Ising model on the square-octagon lattice: how to share the energy among clusters

The infinite square-octagon lattice consists of the integer points (x, y) with exactly one coordinate divisible by 3, with metric R² = x² + y². Each site has a spin σ = ±1, and H = Σ J σᵢσⱼ − Σ h σᵢ, counting each pair once, with couplings labelled by symmetry class.

class | R² | example | pairs per site
1 | 1 | (1,0) to (2,0) | 1/2
2 | 2 | (1,0) to (0,1) | 1
3 | 4 | (−1,0) to (1,0) | 1/2

Bound the ground-state energy per site, E₀, for (J₁, J₂, J₃, h) = (3, 1, 1, 4), (6, 3, 3, 11) and (−4, 1, 1, 1).

With spatial averages M = ⟨σ⟩ and C = ⟨σᵢσⱼ⟩, the energy per site is E = (1/2)J₁C₁ + J₂C₂ + (1/2)J₃C₃ − hM. If a cluster's energy ε averages to E over its symmetry images, then E₀ ≥ min ε. Equal shares divide each coefficient by the number of such terms in the cluster. Optimized shares, from a linear program, move weight between terms that are congruent under the lattice's symmetries. Consistent marginals also allow differences of congruent products that are not in H, which average to zero too. Every bound is checked exactly on all states. The clusters need not be nested, and a site's letter also stands for its value.

sites | cluster | terms in M, C₁, C₂, C₃ | states up to symmetry
4 | a (0,−1), b (1,0), c (2,0), d (0,1) | 4, 1, 2, 1 | 12
6 | a (0,−1), b (3,−1), c (1,0), d (2,0), e (0,1), f (3,1) | 6, 1, 4, 2 | 24
8 | a (0,−1), b (3,−1), c (−1,0), d (1,0), e (2,0), f (4,0), g (0,1), k (3,1) | 8, 1, 8, 4 | 88
10 | a (0,−1), b (3,−1), c (−1,0), d (1,0), e (2,0), f (0,1), g (3,1), k (0,2), l (−1,3), m (1,3) | 10, 2, 8, 4 | 528

The 4-site cluster can be checked by hand. The table below lists its states up to symmetry, with their sums of the terms in M, C₁, C₂, C₃, and their energies.
For (3, 1, 1, 4), equal shares for (M, C₁, C₂, C₃) are (−1, 3/2, 1/2, 1/2), which gives ε₁ ≥ −4. Adding (2/3)(a + d) − (1/2)c − (5/6)b, which averages to 0, gives ε₁′ ≥ −7/3.
For (6, 3, 3, 11), equal shares are (−11/4, 3, 3/2, 3/2), which gives ε₂ ≥ −10. Adding (13/12)(a + d) − (1/4)c − (23/12)b, which averages to 0, gives ε₂′ ≥ −37/6.
For (−4, 1, 1, 1), equal shares are (−1/4, −2, 1/2, 1/2), which gives ε₃ ≥ −3. Adding −(1/12)(a + d) + (1/6)b, which averages to 0, gives ε₃′ ≥ −17/6.

abcd | sums of its terms | 2ε₁ | 3ε₁′ | 4ε₂ | 6ε₂′ | 4ε₃ | 6ε₃′
++++ | 4, 1, 2, 1 | −2 | −3 | −14 | −21 | −6 | −9
+++− | 2, 1, 0, −1 | −2 | −7 | −16 | −37 | −12 | −17
++−+ | 2, −1, 2, 1 | −4 | −3 | −16 | −21 | 12 | 18
++−− | 0, −1, 0, −1 | −4 | −7 | −18 | −37 | 6 | 10
+−++ | 2, −1, −2, 1 | −8 | −7 | −40 | −37 | 4 | 4
+−+− | 0, −1, 0, −1 | −4 | −5 | −18 | −17 | 6 | 8
+−−+ | 0, 1, −2, 1 | 2 | 11 | 6 | 35 | −10 | −17
+−−− | −2, 1, 0, −1 | 6 | 13 | 28 | 55 | −8 | −13
−++− | 0, 1, −2, 1 | 2 | −5 | 6 | −17 | −10 | −13
−+−− | −2, −1, −2, 1 | 0 | −5 | 4 | −17 | 8 | 14
−−+− | −2, −1, 2, 1 | 4 | 3 | 28 | 39 | 16 | 24
−−−− | −4, 1, 2, 1 | 14 | 21 | 74 | 111 | 2 | 3

For (3, 1, 1, 4), take σ = −1 only where x − y ≡ 2 mod 3 (4-site cell). Its moments (M, C₁, C₂, C₃) are (0, −1, 0, −1), so E₀ ≤ −2. The table gives a lowest state of each cluster under equal shares, and its lower bounds. Gaps, in brackets, are relative to the ordering energy (a uniformly random configuration’s energy minus this one’s), 2. Consistent marginals gain nothing over optimized shares on these clusters.

sites | lowest state | equal | optimized
4 | +−++ | −4 (100%) | −7/3 (17%)
6 | +++−++ | −11/3 (83%) | −7/3 (17%)
8 | ++++−+++ | −15/4 (88%) | −2
10 | ++++−−++++ | −73/20 (83%) | −2

So E₀ = −2. On 4 sites equal shares pick +−++, which, averaged over the cluster's symmetries, gives ⟨b⟩ = −1 but ⟨a⟩ = 1, although these are congruent.

For (6, 3, 3, 11), take σ = −1 only where y ≡ 2 mod 3 (4-site cell). Its moments are (1/2, 0, 0, 0), so E₀ ≤ −11/2. Gaps, in brackets, are relative to the ordering energy, 11/2. Consistent marginals gain nothing over optimized shares on these clusters.

sites | lowest state | equal | optimized
4 | +−++ | −10 (82%) | −37/6 (12%)
6 | +++−++ | −53/6 (61%) | −37/6 (12%)
8 | ++++−+++ | −9 (64%) | −11/2
10 | ++++−−++++ | −177/20 (61%) | −11/2

So E₀ = −11/2.

For (−4, 1, 1, 1), take σ = −1 only where x ≡ 0 mod 3 (4-site cell). Its moments are (0, 1, −1, 1), so E₀ ≤ −5/2. Gaps, in brackets, are relative to the ordering energy, 5/2. Consistent marginals gain nothing over optimized shares on these clusters. An entry “same” repeats the bound to its left.

sites | lowest state | equal | optimized
4 | +++− | −3 (20%) | −17/6 (13%)
6 | ++++−− | −17/6 (13%) | same
8 | ++++++−− | −5/2 | same
10 | +++−−−+−++ | −27/10 (8.0%) | −5/2

So E₀ = −5/2.

The linear programs for the two largest clusters took 0.07 s on 8 sites and 0.2 s on 10 sites.